How many bosons? The ground state of the Bose–Hubbard model on a star with three arms

The bonds ⟨ij⟩ are 1–2, 1–3, 1–4. Any number N of bosons have H = −Σ t(bᵢ†bⱼ + bⱼ†bᵢ) + Σ U nᵢ(nᵢ − 1)/2 − μN. Enclose the lowest eigenvalue E₀ for
  t = 2; U = 3; μ = −3

Bounds are rounded outwards (lower ones down, upper ones up). Percentages come from the rounded numbers as printed.

For positive ψ and no positive off-diagonal element, the least ratio Hψ/ψ is a lower bound (Barta). For one boson, the hopping maps (7, 4, 4, 4) to (−24, −14, −14, −14), so it gives each boson at least −7/2. The energy is thus at least −(1/2)N plus 3 times the number of pairs that share a site when the bosons are spread evenly. For N = 0, 1, 2, … that is 0, −1/2, −1, −3/2, −2, 1/2, 3, 11/2, and this convex bound rises from there. Within each sector below, H is written without −μN, and E(N) is its lowest level.

Take N = 4. Use the symmetric wavefunction ψ of the N positions, labelled by the sites' occupations. A hop from a site with n bosons then carries a factor n. No off-diagonal element is positive, so by Perron–Frobenius some ground state is nonnegative and has every symmetry. Up to the site permutations (2 3 4) and (2 3), the amplitudes (with their weights) are ψ₁ on 4000 (1), ψ₂ on 3100 (12), ψ₃ on 2200 (18), ψ₄ on 2110 (36), ψ₅ on 1300 (12), ψ₆ on 1210 (72), ψ₇ on 1111 (24), ψ₈ on 0400 (3), ψ₉ on 0310 (24), ψ₁₀ on 0220 (18), ψ₁₁ on 0211 (36). The weight w counts the configurations that share an amplitude, times N!/Π nᵢ!. H is symmetric for the squared norm Σ wψ², and ⟨H⟩ = Σ wψ(Hψ)/Σ wψ². On the amplitudes, H acts as
  (Hψ)₁ = 18ψ₁ − 24ψ₂
  (Hψ)₂ = −2ψ₁ + 9ψ₂ − 6ψ₃ − 12ψ₄
  (Hψ)₃ = −4ψ₂ + 6ψ₃ − 4ψ₅ − 8ψ₆
  (Hψ)₄ = −4ψ₂ + 3ψ₄ − 8ψ₆ − 4ψ₇
  (Hψ)₅ = −6ψ₃ + 9ψ₅ − 2ψ₈ − 4ψ₉
  (Hψ)₆ = −2ψ₃ − 4ψ₄ + 3ψ₆ − 2ψ₉ − 2ψ₁₀ − 2ψ₁₁
  (Hψ)₇ = −6ψ₄ − 6ψ₁₁
  (Hψ)₈ = −8ψ₅ + 18ψ₈
  (Hψ)₉ = −2ψ₅ − 6ψ₆ + 9ψ₉
  (Hψ)₁₀ = −8ψ₆ + 6ψ₁₀
  (Hψ)₁₁ = −4ψ₆ − 4ψ₇ + 3ψ₁₁
ψ = (19, 21, 14, 22, 6, 13, 21, 2, 5, 7, 11) gives Hψ = (−162, −197, −128, −206, −54, −123, −198, −12, −45, −62, −103), with ratios of about −8.53, −9.38, −9.14, −9.36, −9, −9.46, −9.43, −6, −9, −8.86, −9.36. The least gives E(4) ≥ −123/13 ≥ −9.4616, and ⟨H⟩ = (−3078 − 49644 − 32256 − 163152 − 3888 − 115128 − 99792 − 72 − 5400 − 7812 − 40788)/(361 + 5292 + 3528 + 17424 + 432 + 12168 + 10584 + 12 + 600 + 882 + 4356) ≤ −9.3641. With μ that is [2.5384, 2.6359].

Take N = 3. The amplitudes (with their weights) are ψ₁ on 3000 (1), ψ₂ on 2100 (9), ψ₃ on 1200 (9), ψ₄ on 1110 (18), ψ₅ on 0300 (3), ψ₆ on 0210 (18), ψ₇ on 0111 (6). Now
  (Hψ)₁ = 9ψ₁ − 18ψ₂
  (Hψ)₂ = −2ψ₁ + 3ψ₂ − 4ψ₃ − 8ψ₄
  (Hψ)₃ = −4ψ₂ + 3ψ₃ − 2ψ₅ − 4ψ₆
  (Hψ)₄ = −4ψ₂ − 4ψ₆ − 2ψ₇
  (Hψ)₅ = −6ψ₃ + 9ψ₅
  (Hψ)₆ = −2ψ₃ − 4ψ₄ + 3ψ₆
  (Hψ)₇ = −6ψ₄
ψ = (34, 32, 18, 27, 7, 13, 20) gives Hψ = (−270, −260, −140, −220, −45, −105, −162), with ratios of about −7.94, −8.125, −7.78, −8.15, −6.43, −8.08, −8.1. The least gives E(3) ≥ −220/27 ≥ −8.1482, and ⟨H⟩ = (−9180 − 74880 − 22680 − 106920 − 945 − 24570 − 19440)/(1156 + 9216 + 2916 + 13122 + 147 + 3042 + 2400) ≤ −8.0819. With μ that is [0.8518, 0.9181].

Take N = 2. The amplitudes (with their weights) are ψ₁ on 2000 (1), ψ₂ on 1100 (6), ψ₃ on 0200 (3), ψ₄ on 0110 (6). Now
  (Hψ)₁ = 3ψ₁ − 12ψ₂
  (Hψ)₂ = −2ψ₁ − 2ψ₃ − 4ψ₄
  (Hψ)₃ = −4ψ₂ + 3ψ₃
  (Hψ)₄ = −4ψ₂
ψ = (38, 29, 13, 19) gives Hψ = (−234, −178, −77, −116), with ratios of about −6.16, −6.14, −5.92, −6.11. The least gives E(2) ≥ −117/19 ≥ −6.1579, and ⟨H⟩ = (−8892 − 30972 − 3003 − 13224)/(1444 + 5046 + 507 + 2166) = −8013/1309 ≤ −6.1214. With μ that is [−0.1579, −0.1214].

Take N = 1. The amplitudes (with their weights) are ψ₁ on 1000 (1), ψ₂ on 0100 (3). Now
  (Hψ)₁ = −6ψ₂
  (Hψ)₂ = −2ψ₁
ψ = (26, 15) gives Hψ = (−90, −52), with ratios of about −3.46, −3.47. The least gives E(1) ≥ −52/15 ≥ −3.4667, and ⟨H⟩ = (−2340 − 2340)/(676 + 675) = −4680/1351 ≤ −3.4641. With μ that is [−0.4667, −0.4641].

Every untreated N is above −0.4641 by the first list. Comparing the intervals, the ground state has N = 1.

Hence −0.4667 ≤ E₀ ≤ −0.4641, a gap of 0.56% of the trial energy's depth below the vacuum (at 0). Numerically (uncertified) E₀ ≈ −0.464102, so the lower bound has over 99% of the slack.